Weighted clusters for the spin-1/2 XXZ model on the triangle-decorated dice lattice, J = (1, 1, 1), Δ = 0.5

Spins 1/2 sit on the infinite dice lattice with an extra site joined to both ends of every bond. Its 2D cell has nine sites (A, B1, B2, C1 to C6), and B1(1,0) is B1 shifted by (1,0) cells. Each cell's 18 bonds form three symmetry classes:
class 1, J₁ = 1: A–B1, A–B1(1,0), A–B1(0,1), A–B2, A–B2(−1,0), A–B2(0,−1) (original bonds, making a connected net)
class 2, J₂ = 1: B1–C1, B1–C3(0,−1), B1–C4, B2–C2, B2–C5, B2–C6(0,1) (making three-arm stars)
class 3, J₃ = 1: A–C1(1,0), A–C2, A–C3, A–C4, A–C5(−1,0), A–C6 (making six-arm stars)
H = Σ J (SˣᵢSˣⱼ + SʸᵢSʸⱼ + Δ SᶻᵢSᶻⱼ) counts each bond once, with Δ = 0.5 and ħ = 1. Bound the ground-state energy per site, e.

Bounds are rounded outwards (lower ones down, upper ones up). Unless stated otherwise, gaps and percentages come from the printed numbers.

Let t₁, t₂, t₃ be the means of ⟨SˣSˣ + SʸSʸ⟩ over each class and z₁, z₂, z₃ those of ⟨SᶻSᶻ⟩ over each class. Then e = (2/3)t₁ + (2/3)t₂ + (2/3)t₃ + (1/3)z₁ + (1/3)z₂ + (1/3)z₃. One bond splits by its total Sᶻ, with levels −0.625, 0.375, 0.125. Term by term, e ≥ −2 × 0.625 = −1.2500.

Any state bounds e from above. These repeat a unit along the given cell vectors, perhaps with commuting or disjoint gates on top, so that interval arithmetic can evaluate them on the infinite lattice.
optimized unit | repeated by | e ≤
nine unentangled spins | (1,0) (0,1) | −0.25 + 10⁻⁶
nine spins with 18 commuting gates exp(−iθSᶻSᶻ), one a bond, in local axes | (1,0) (0,1) | −0.3240
one 16-site and one 11-site cluster | (1,0) (1,−3) | −0.3175
one 16-site and one 11-site cluster joined by five 4-site and one 3-site gate | (1,0) (1,−3) | −0.3389

For Anderson's cluster bound, spread one cell's total couplings, 6 for t₁, 6 for t₂, 6 for t₃, 3 for z₁, 3 for z₂ and 3 for z₃, over the matching terms in a cluster, to make an operator W. Averaged over its symmetry copies, ⟨W⟩ = 9e in the ground state, so e ≥ λ/9 for its lowest eigenvalue λ. The weights can be tuned, and other terms added with weights that cancel over equivalent places, since neither changes that average. These are six of 49 clusters tried with tuned weights, each the best trade-off of bound and simplicity in its size range, except V, picked as a weaker contrast:
I, A with two of its twelve neighbours: A, C4, B1
II, B1 with its six neighbours: B1, C1, C4, C3(0,−1), A, A(−1,0), A(0,−1)
III, a class-1 square with five of its 24 neighbours: A, B1, A(−1,0), B2(−1,0), C3(0,−1), C1, C4, C2(−1,0), C5(−1,0)
IV, C1 with its two neighbours and nine further sites: C1, A(−1,0), B1, C2(−1,0), C6(−1,0), B2(−1,0), B2(−1,−1), A, A(0,−1), B2(0,−1), C4, C3(0,−1)
V, a class-1 hexagon with six of its 34 neighbours: A, B1, A(−1,0), B1(−1,1), A(−1,1), B1(0,1), C1, C3, C4, C1(0,1), C3(−1,0), C4(−1,1)
VI, C1 with its two neighbours and eleven further sites: C1, A(−1,0), B1, C5(−2,0), B2(−2,0), C2(−1,0), C6(−1,0), B2(−1,0), B2(−1,−1), A, A(0,−1), C4, C3(0,−1), B2(0,−1)

The table has certified lower bounds on e, with the number of free weights in brackets. The gap is from a row's best bound to the best trial state's energy, relative to that energy's magnitude, 0.3389.
cluster | sites | bonds by class | equal weights | tuned weights | added pair terms | added four-site terms | gap | seconds
I | 3 | 1+1+1 | −0.4167 | none free | none free | not run | 23% | <0.1
II | 7 | 3+3+3 | −0.4167 | none free | none free | none free | 23% | 0.1
III | 9 | 4+5+4 | −0.4382 | −0.4062 (8) | −0.4022 (18) | not run | 19% | 0.7
IV | 12 | 9+5+5 | −0.5121 | −0.3812 (16) | −0.3800 (40) | not run | 12% | 6
V | 12 | 6+6+6 | −0.4167 | none free | none free | not run | 23% | 0.4
VI | 14 | 10+6+6 | −0.5015 | −0.3676 (22) | −0.3667 (56) | not run | 8.2% | 35
On VI, tuned weights close 82% of the gap from −0.5015 and added pair terms 0.55%. The 9 sites of III beat the 12 of V by 0.0145.

Number the sites of III from 1 to 9. Each row's terms share its weight evenly.
for | terms | equal weight | mean in a ground state of that W | tuned weight
t₁ | 1–2, 2–3 | 3 | −0.063 | 3.77
t₁ | 1–4, 3–4 | 3 | −0.022 | 2.23
t₂ | 2–5 | 1.2 | −0.473 | 0.43
t₂ | 2–6, 2–7 | 2.4 | 0.014 | 3.79
t₂ | 4–8, 4–9 | 2.4 | −0.288 | 1.78
t₃ | 1–7, 3–6 | 3 | −0.420 | 3.62
t₃ | 1–9, 3–8 | 3 | −0.149 | 2.38
z₁ | 1–2, 2–3 | 1.5 | −0.023 | 1.67
z₁ | 1–4, 3–4 | 1.5 | −0.007 | 1.33
z₂ | 2–5 | 0.6 | −0.232 | 0.6
z₂ | 2–6, 2–7 | 1.2 | 0.002 | 1.59
z₂ | 4–8, 4–9 | 1.2 | −0.142 | 0.81
z₃ | 1–7, 3–6 | 1.5 | −0.203 | 1.44
z₃ | 1–9, 3–8 | 1.5 | −0.067 | 1.56
Equal weights let t₂ be −0.473 on 2–5 but 0.014 on the equivalent 2–6. Tuning gives these two terms the weights 0.43 and 1.9, and both means become −0.204 in a mixture of the tuned W's lowest states. For total Sᶻ = 1/2, 3/2, 5/2, 7/2, 9/2, W's lowest levels are −3.6553, −3.5934, −2.8452, −1.0452, 2.2500. With these rounded weights, interval Cholesky factorization proves W ≥ −3.6554, so e ≥ −0.4062.

That optimum still tells apart operators that the lattice makes equivalent. Added terms equalize the sets (a), (b) and (c) in turn, each the best of up to four tried, using five of the ten further free weights.
set | added terms | mean just before its turn | weight
(a) | SˣSˣ + SʸSʸ on 5–6, 5–7 | 0.063 | 0.36
(a) | SˣSˣ + SʸSʸ on 6–7 | −0.004 | 0.02
(a) | SˣSˣ + SʸSʸ on 8–9 | −0.070 | −0.38
(b) | SˣSˣ + SʸSʸ on 1–5, 3–5 | 0.012 | 0.31
(b) | SˣSˣ + SʸSʸ on 1–6, 3–7 | −0.031 | 0.1
(b) | SˣSˣ + SʸSʸ on 1–8, 3–9 | −0.026 | −0.41
(c) | Sᶻ₂Sᶻ₈, Sᶻ₂Sᶻ₉ | −0.015 | 0.45
(c) | Sᶻ₄Sᶻ₆, Sᶻ₄Sᶻ₇ | −0.036 | −0.45
The 14 earlier weights are now 4.15, 1.85, 0.57, 4.13, 1.3, 4.14, 1.86, 1.11, 1.89, 0.31, 1.05, 1.64, 0.23, 2.77. With this rounding, W ≥ −3.6292, so e ≥ −0.4033, a gain of 0.0029. With unrounded weights, the three steps bring 64.5%, 15.7% and 19.8% of the gain. The table's −0.4022 comes from a separate certificate, with all 18 free weights tuned to seven decimals.

The best lower bound is the table's entry for VI with added pair terms, whose certificate isn't printed. So −0.3667 ≤ e ≤ −0.3389, which is 0.0889 to 0.1167 below the unentangled state's −0.25.
uncertified mean | optimum of cluster VI | best trial state | difference × coefficient in e
t₁ | 0.0014 | 0.0272 | 0.0172
t₂ | −0.2459 | −0.2563 | −0.0069
t₃ | −0.2062 | −0.1939 | 0.0082
z₁ | −0.0060 | 0.0061 | 0.0040
z₂ | −0.1087 | −0.1246 | −0.0053
z₃ | −0.0837 | −0.0525 | 0.0104
The last column adds up to 0.0276, which differs from cluster VI's gap of 0.0278 owing to rounding.

Retuning cluster IV, without added terms, at other values of Δ gives these bounds, beside some of its uncertified means:
Δ | e ≥ | z₁ | z₂ | z₃
−0.1 | −0.2992 | 0.01 | −0.10 | −0.10
0.1 | −0.3257 | 0.01 | −0.10 | −0.10
0.3 | −0.3531 | 0.003 | −0.11 | −0.11
0.7 | −0.4099 | −0.002 | −0.11 | −0.11
0.9 | −0.4395 | −0.003 | −0.11 | −0.11
1.3 | −0.5006 | 0.001 | −0.12 | −0.12
Used as a trial state at another Δ, the original ground state has energy e + ((2/3)z₁ + (2/3)z₂ + (2/3)z₃)(Δ − 0.5), which can't be below that row's bound. Since e ≤ −0.3389, Δ = 1.3 gives (2/3)z₁ + (2/3)z₂ + (2/3)z₃ ≥ (−0.5006 + 0.3389)/0.8 ≥ −0.203 and Δ = −0.1 gives (2/3)z₁ + (2/3)z₂ + (2/3)z₃ ≤ (−0.2992 + 0.3389)/(−0.6) ≤ −0.066.